Symmetry sectors of the t–J model on the complete bipartite graph of 2 + 3 sites

The bonds ⟨ij⟩ are 1–3, 1–4, 1–5, 2–3, 2–4, 2–5. N electrons, at most one to a site, hop with amplitude −t and interact by Σ J(Sᵢ·Sⱼ − nᵢnⱼ/4). Enclose the lowest eigenvalue E₀, and find its symmetry, for
  (a) N = 2; t = 3; J = 2
  (b) N = 2; t = 1; J = 2
  (c) N = 2; t = 1; J = 1

The distance from E₀ to the levels of any other sector is rounded down.

(a) Label an empty site 0, and order the creation operators by site, ↑ before ↓. A symmetry relabels them, and reordering gives a sign. Take Sᶻ = 0, which every multiplet has. Split the 20 states by their signs under the site swap (1 2)(3 4), the site swap (1 2) and ↑ ↔ ↓. In a sector, the amplitudes of a few configurations fix the rest, and each row below gives Hψ at one of them.

Sector (+ + +), on ↑0↓00, ↑000↓, 00↑0↓: [[0, 0, 3], [0, 0, −6], [6, −6, 0]]. Each diagonal entry, less the sizes of the rest of its row, gives the start of a Gershgorin disc: −3, −6, −12. So no level is below −12.

Sector (+ + −), on ↑↓000, ↑0↓00, ↑000↓, 00↑↓0, 00↑0↓: [[0, −12, −6, 0, 0], [−3, −2, 0, −3, −3], [−3, 0, −2, 0, −6], [0, −12, 0, 0, 0], [0, −6, −6, 0, 0]]. Its characteristic polynomial is x⁵ + 4x⁴ − 140x³ − 288x² + 2268x = x(x² + 2x − 126)(x² + 2x − 18). The factor x² + 2x − 126 first vanishes at −1 − √127 ≈ −12.27 and x² + 2x − 18 first vanishes at −1 − √19 ≈ −5.36. The lowest root is −1 − √127 ≈ −12.2694.

Sector (+ − +), on ↑0↓00: one level, 0.

Sector (+ − −), on ↑0↓00: one level, −2.

Sector (− + +), on ↑0↓00, 00↑↓0, 00↑0↓: [[0, 3, 3], [12, 0, 0], [6, 0, 0]]. Gershgorin's discs start at −6, −12, −6. So no level is below −12.

Sector (− + −), on ↑0↓00, 00↑0↓: [[−2, −3], [−6, 0]]. Gershgorin's discs start at −5, −6. So no level is below −6.

Sector (− − +), on ↑↓000, ↑0↓00, ↑000↓: [[0, −12, −6], [−3, 0, 0], [−3, 0, 0]]. Its polynomial is x³ − 54x = x(x² − 54). The lowest root is −3√6 ≈ −7.3485.

Sector (− − −), on ↑0↓00, ↑000↓: [[−2, 0], [0, −2]]. Gershgorin's discs start at −2, −2. So no level is below −2.

So E₀ = −1 − √127 ≈ −12.2694, in sector (+ + −). Every level of the other sectors is at least 0.26 higher. Under ↑ ↔ ↓, total spin S has the sign (−1)^(N/2 − S), and only S = 0 and 1 occur. The spin is 0.

(b) Split the 20 states by their signs under the site swap (1 2)(3 4), the site swap (1 2) and ↑ ↔ ↓.

Sector (+ + +), on ↑0↓00, ↑000↓, 00↑0↓: [[0, 0, 1], [0, 0, −2], [2, −2, 0]]. Gershgorin's discs start at −1, −2, −4. So no level is below −4.

Sector (+ + −), on ↑↓000, ↑0↓00, ↑000↓, 00↑↓0, 00↑0↓: [[0, −4, −2, 0, 0], [−1, −2, 0, −1, −1], [−1, 0, −2, 0, −2], [0, −4, 0, 0, 0], [0, −2, −2, 0, 0]]. Its polynomial is x⁵ + 4x⁴ − 12x³ − 32x² + 28x = x(x² + 2x − 14)(x² + 2x − 2). The factor x² + 2x − 14 first vanishes at −1 − √15 ≈ −4.87 and x² + 2x − 2 first vanishes at −1 − √3 ≈ −2.73. The lowest root is −1 − √15 ≈ −4.8730.

Sector (+ − +), on ↑0↓00: one level, 0.

Sector (+ − −), on ↑0↓00: one level, −2.

Sector (− + +), on ↑0↓00, 00↑↓0, 00↑0↓: [[0, 1, 1], [4, 0, 0], [2, 0, 0]]. Gershgorin's discs start at −2, −4, −2. So no level is below −4.

Sector (− + −), on ↑0↓00, 00↑0↓: [[−2, −1], [−2, 0]]. Gershgorin's discs start at −3, −2. So no level is below −3.

Sector (− − +), on ↑↓000, ↑0↓00, ↑000↓: [[0, −4, −2], [−1, 0, 0], [−1, 0, 0]]. Its polynomial is x³ − 6x = x(x² − 6). The lowest root is −√6 ≈ −2.4495.

Sector (− − −), on ↑0↓00, ↑000↓: [[−2, 0], [0, −2]]. Gershgorin's discs start at −2, −2. So no level is below −2.

So E₀ = −1 − √15 ≈ −4.8730, in sector (+ + −). Every level of the other sectors is at least 0.87 higher. The spin is 0.

(c) Split the 20 states by their signs under the site swap (1 2)(3 4), the site swap (1 2) and ↑ ↔ ↓.

Sector (+ + +), on ↑0↓00, ↑000↓, 00↑0↓: [[0, 0, 1], [0, 0, −2], [2, −2, 0]]. Gershgorin's discs start at −1, −2, −4. So no level is below −4.

Sector (+ + −), on ↑↓000, ↑0↓00, ↑000↓, 00↑↓0, 00↑0↓: [[0, −4, −2, 0, 0], [−1, −1, 0, −1, −1], [−1, 0, −1, 0, −2], [0, −4, 0, 0, 0], [0, −2, −2, 0, 0]]. Its polynomial is x⁵ + 2x⁴ − 15x³ − 16x² + 28x = x(x − 1)(x + 2)(x² + x − 14). The lowest root is −1/2 − √57/2 ≈ −4.2749.

Sector (+ − +), on ↑0↓00: one level, 0.

Sector (+ − −), on ↑0↓00: one level, −1.

Sector (− + +), on ↑0↓00, 00↑↓0, 00↑0↓: [[0, 1, 1], [4, 0, 0], [2, 0, 0]]. Gershgorin's discs start at −2, −4, −2. So no level is below −4.

Sector (− + −), on ↑0↓00, 00↑0↓: [[−1, −1], [−2, 0]]. Gershgorin's discs start at −2, −2. So no level is below −2.

Sector (− − +), on ↑↓000, ↑0↓00, ↑000↓: [[0, −4, −2], [−1, 0, 0], [−1, 0, 0]]. Its polynomial is x³ − 6x = x(x² − 6). The lowest root is −√6 ≈ −2.4495.

Sector (− − −), on ↑0↓00, ↑000↓: [[−1, 0], [0, −1]]. Gershgorin's discs start at −1, −1. So no level is below −1.

So E₀ = −1/2 − √57/2 ≈ −4.2749, in sector (+ + −). Every level of the other sectors is at least 0.27 higher. The spin is 0.